Umbrella motion of the bromomethyl radical

Let x measure the pyramidal distortion at C in the bromomethyl radical (SMILES [CH2]Br), as mass-weighted distance from planarity along a relaxed path, in units of 0.63 √u Å. In cm⁻¹, on the whole line,

H = −42.5 d²/dx² + V, V = 486x² + 821x⁴.

V was fitted to B3LYP/def2-TZVPP energies for |x| ≤ 1.3 (rms error 20 cm⁻¹); the rounded numbers define H. Bound the lowest even and odd levels, E₀ and E₁, and their difference δ. All claims are about this model, not about experiment.

Bounds, including derived ones and any figure marked "at most", are rounded outwards (lower ones down, upper ones up). Widths, ratios and the percentage come from the printed numbers.

V has a single minimum, at x = 0, with harmonic quantum 287.4. A tangent to V as a function of x² is an oscillator that lies under it:

V ≈ −11.82 + 683.04x² + 821(x² − 0.12)².

Dropping the last term gives E₀ ≥ 158.5, from −11.82 + √(42.5·683.04). That falls short of the best upper bound below by 11% of the zero-point energy, 178.5. The tangent at x² = 0.3 gives E₁ ≥ 537.9, from −73.89 + 3√(42.5·978.6).

Bazley and Fox keep part of what was dropped: R² ≥ RPR for any projector P. For that take

V = −1609.16 + 2784.8x² + 821(x² − 1.4)².

Its oscillator has states |n⟩ at −1609.16 + 344.026(2n + 1), and R = x² − 1.4 has ⟨n|R|n⟩ = 0.06177(2n + 1) − 1.4 and ⟨n + 2|R|n⟩ = 0.06177√((n + 1)(n + 2)). The rest of V is 821R². With P on the first N states of a given parity, only finitely many levels move. For N = 1, R|0⟩ = −1.338|0⟩ + 0.08735|2⟩, so the even block is

[205.165, −95.975; −95.975, 117.236],

with lowest eigenvalue at least 55.63; the first unmoved even level is 1487. The smaller of the two bounds E₀, and is still below the tangent bound. Upper ends in the table are Ritz values in the same N + 1 states.

N | E₀ | E₁ | δ | width/final δ | time
1 | [55, 180] | [549, 585] | [369, 530] | 0.40 | 7 ms
2 | [177.97, 178.46] | [579.7, 582.3] | [401.2, 404.4] | 0.0079 | 8 ms
3 | [178.390, 178.457] | [582.09, 582.26] | [403.63, 403.87] | 0.00059 | 8 ms
4 | [178.45452, 178.45468] | [582.2431, 582.2459] | [403.7884, 403.7914] | 7.4×10⁻⁶ | 8 ms
5 | [178.45452, 178.45468] | [582.24517, 582.24573] | [403.79049, 403.79121] | 1.8×10⁻⁶ | 10 ms
6 | [178.45467130, 178.45467191] | [582.245680, 582.245695] | [403.79100, 403.79103] | 7.4×10⁻⁸ | 9 ms

The two brackets separate at N = 1. At N = 3 the lower bound on E₀ is off by at most 0.065 and the upper one by at most 0.0024. The last row also gives E₂ in [1062.8740, 1062.8749] and E₃ in [1597.1307, 1597.1314]. So the fundamental of the bromomethyl radical is 1.405 times the harmonic one, and the next spacing, in [480.62830, 480.62922], is provably larger than δ.

With the same V and other masses, and R chosen afresh for each:

change | kinetic coefficient | N | E₀ | δ | lower end/403.79100
D for H throughout | 25.9 | 6 | [134.734, 134.735] | [301.14, 301.15] | 0.746
T for H throughout | 20.2 | 6 | [117.181, 117.182] | [260.31, 260.32] | 0.645

Gaps and ratios use the printed bounds unless stated. Intermediate decimals and uncertified values are each rounded from full precision. The final bounds are the row N = 6, and the worked block is the row N = 1.